An acceptor in a cubic valence band under uniaxial strain

The Luttinger parameters are γ₁ = 1, γ₂ = 0.3 and γ₃ = 0.35. With spin-3/2 matrices J, in effective atomic units, H = 0.875p² − 0.3Σ_a p_a²J_a² − 0.35Σ_(a<b) p_ap_b(J_aJ_b + J_bJ_a) + 0.25J_z² − 1/r. Enclose E, the lowest level with F_z = L_z + J_z ≡ 3/2 mod 4 and odd parity, in the 3D continuum.

Bounds, including intermediate ones, are rounded outwards (lower ones down, upper ones up), and each ε up to which W ≥ 0 is proved is rounded down. Gaps and percentages come from the printed numbers.

The bands' inverse masses are 0.4 and 1.6 along [001], and 0.3 and 1.7 along [111]. At p = 0 the states J_z = 3/2, 1/2, −1/2, −3/2 have energies 0.5625, 0.0625, 0.0625 and 0.5625, so the lowest edge is E₀ = 0.0625. The kinetic energy is ½p·Gp for a 12×12 matrix G, whose symmetric choice has eigenvalues −0.3223 (×4), 1.272 (×4), 1.45 (×2) and 2.65 (×2). The momenta commute, so 0.48iε_abc J_c + 0.07iε_abc J_c³ can be added to G_ab for free, which makes them 0.2920 (×4), 0.3043 (×4), 0.59875 (×2) and 4.20875 (×2).

The kinetic energy is at least 0.1455p², and the sector's lowest Coulomb level has n = 2, so E ≥ −1/(2·0.291·2²) + 0.0625 ≥ −0.3671. From above, the trial function r e^(−λr) with nℓ, m, spin = 2p, 1, 1/2 has ⟨H⟩ = 0.44λ² − 0.5λ + 0.0625, and λ = 0.57 gives E ≤ −0.0795.

To prove E ≥ ε, show that H − ε has no negative eigenvalue. For a share t of the kinetic energy, write H − ε = [t(p² + λ²)/2 − 1/r] + W. The bracket is diagonal in the Sturmians, which are Coulomb functions with the common exponent λ and ⟨1/r⟩ = 1. Its entries are tλn − 1, with n = radial nodes + ℓ + 1, so only the first few are negative. W is a sum of squares ‖Xψ‖². Projecting each Xψ on a few Sturmians can only lower it, and leaves a finite matrix (Bazley–Fox).

Now every square is projected on n ≤ N + 1 and ℓ ≤ max ℓ + 1. The upper bound is Rayleigh–Ritz's on n ≤ N, with its own λ, and both are checked in interval arithmetic.
N | max ℓ | functions | λ | t | lower | upper | gap/binding | seconds, given λ
2 | 1 | 3 | 1.4 | 0.27 | −0.209 | −0.087 | 0.59 | 0.1
3 | 2 | 6 | 1.2 | 0.29 | −0.158 | −0.095 | 0.30 | 0.1
4 | 3 | 16 | 1.2 | 0.29 | −0.1483 | −0.1381 | 0.049 | 0.09
6 | 5 | 47 | 1.2 | 0.28 | −0.14500 | −0.14337 | 0.0079 | 0.1
8 | 6 | 89 | 1.5 | 0.18 | −0.14443 | −0.14408 | 0.0017 | 0.1
11 | 7 | 212 | 2 | 0.1 | −0.144276 | −0.144224 | 2.5e-4 | 0.3
15 | 8 | 356 | 2 | 0.1 | −0.1442462 | −0.1442398 | 3.1e-5 | 0.4
19 | 9 | 690 | 2.5 | 0.066 | −0.1442426 | −0.1442413 | 6.3e-6 | 3
The binding energy obeys 0.2067413 ≤ E₀ − E ≤ 0.2067426, and relative gaps use its lower end. The earlier lower bound falls short of the best upper one by 108% (G's least eigenvalue).

At N = 11 and ε = −0.144276, W = ½p·(G − 0.1)p + diag(0.506776, 0.006776, 0.006776, 0.506776).

Keeping only the lowest angular momenta, at N = 11 and the same λ, with t searched afresh:
max ℓ | its weight in ψ at N = 19 (uncertified) | lower | upper
1 | 0.9340 | −0.218 | −0.096
3 | 0.0654 | −0.14509 | −0.14379
5 | 5.4e-4 | −0.144309 | −0.144183

At N = 11 and λ = 2, a small t leaves more Sturmians with tλn < 1, and a large t makes W ≥ 0 fail sooner:
t | 1/(tλ) | W ≥ 0 is proved up to ε = | lower
0.01 | 50.0 | 0.0425 | none found
0.03 | 16.7 | 0.0025 | none found
0.06 | 8.33 | −0.0575 | −0.144287
0.1 | 5.00 | −0.1375 | −0.144276
0.19 | 2.63 | −0.3175 | −0.318

The best Ritz function's moments (uncertified), with the first trial's in brackets, are ⟨1/r⟩ ≈ 0.513 (0.285), ⟨r⟩ ≈ 2.60 (4.39), ⟨p²⟩ ≈ 1.18 (0.325), ⟨J_z⟩ ≈ 0.479 (0.500) and ⟨J_z²⟩ ≈ 0.449 (0.250).

Other levels, bounded the same way:
sector | level | lower | upper | level − E ≥ | ≤
F_z ≡ 3/2 mod 4, even | 1 | −0.3989 | −0.3974 | −0.2547 | −0.2531
F_z ≡ 1/2 mod 4, even | 1 | −0.71997 | −0.71934 | −0.57573 | −0.57509
F_z ≡ 1/2 mod 4, odd | 1 | −0.15620 | −0.15618 | −0.01196 | −0.01193

Varying the coefficient of J_z²:
coefficient of J_z² | E₀ | binding at least | at most
0 | 0 | 0.34296 | 0.34300
0.125 | 0.03125 | 0.24536 | 0.24538
0.25 | 0.0625 | 0.20674 | 0.20675
0.5 | 0.125 | 0.17882 | 0.17884
1 | 0.25 | 0.16332 | 0.16334